Freezing one spin at a time: a lower bound for a ring of 7 sites with bonds to first and second neighbours in the Hubbard model

The seven sites have one orbital each, and the 14 bonds are 1–2–…–7, 1–3, 1–6, 1–7, 2–4, 2–7, 3–5, 4–6 and 5–7. The Hamiltonian is H = −t Σ hᵢⱼ + U Σ nᵢ↑nᵢ↓, where hᵢⱼ = Σσ (c†ᵢσ cⱼσ + h.c.) hops along a bond. Here t = 1 and U = 4, so energies are in units of t.

We bound E₀, the lowest energy of this finite lattice model with six electrons, from below using only 7×7 matrices.

Bounds are rounded outwards (lower ones down, upper ones up), unless marked “about”. Gaps and percentages come from the printed numbers.

The one-electron levels are −4, −0.802 (twice), 0.555 (twice) and 2.247 (twice), so six free electrons close a shell below a gap of 1.357. Minimizing the one-body part and the interaction separately gives about −11.21. From above, the best determinant found, which breaks spin symmetry with |n↑ − n↓| up to 0.66, gives −6.380 and a Lanczos vector of spin 0 over 1225 determinants gives E₀ ≤ −7.583, a correlation energy of 1.203.

Every multiplet has a state with three electrons of each spin. Write H = H↑ + H↓, where H↑ has the up spins' one-body terms and half of the interaction. The down electrons don't move in H↑ (a Falicov–Kimball model), so its minimum is found by freezing them on three sites, raising those by 2, and filling the lowest three levels. H↓ has the same minimum. There are 35 patterns, in 4 symmetry classes, and all were bounded in interval arithmetic in <0.01 s. A bond is cut if just one of its ends holds a frozen electron.

frozen on | equivalent patterns | bonds cut | moving electrons there | energy ≥
{1, 3, 5} | 7 | 8 | 0.46 | −3.9993
{1, 2, 5} | 7 | 10 | 0.49 | −3.9044
{1, 2, 4} | 14 | 8 | 0.65 | −3.7227
{1, 2, 3} | 7 | 6 | 0.85 | −3.4618

With {1, 3, 5} frozen, the filled levels are −3.336, −0.417 and −0.247, and the next is 1.445. Before rounding, the filled levels add up to the table's first energy, so E₀ ≥ 2×(−3.9993) = −7.9986. That closes 89% of the distance from −11.21 to the upper bound and leaves 35% of the correlation energy. A term Σ wᵢ(nᵢ↑ − nᵢ↓) can be moved from one half to the other, but all sites are equivalent and the bound is concave in w, so that gains nothing. For other U and electron numbers N the same steps give:

U | N | a lowest pattern at w = 0 | bonds cut | E₀ ≥ | E₀ ≤ (determinant)
−4 | 6 | {1, 3, 5} | 8 | −18.332 | −16.710
0.5 | 6 | {1, 3, 5} | 8 | −10.602 | −10.564
2 | 6 | {1, 3, 5} | 8 | −9.191 | −8.636
8 | 6 | {1, 3, 5} | 8 | −6.709 | −4.310
16 | 6 | {1, 3, 5} | 8 | −5.613 | −3.148
4 | 2 | {1} | 4 | −7.597 | −7.428
4 | 4 | {1, 4} | 8 | −8.640 | −7.889
4 | 8 | {1, 2, 3, 4} | 6 | −3.562 | −1.628
4 | 10 | {1, 2, 3, 4, 5} | 6 | 4.349 | 5.293
4 | 12 | {1, 2, 3, 4, 5, 6} | 4 | 15.506 | 15.507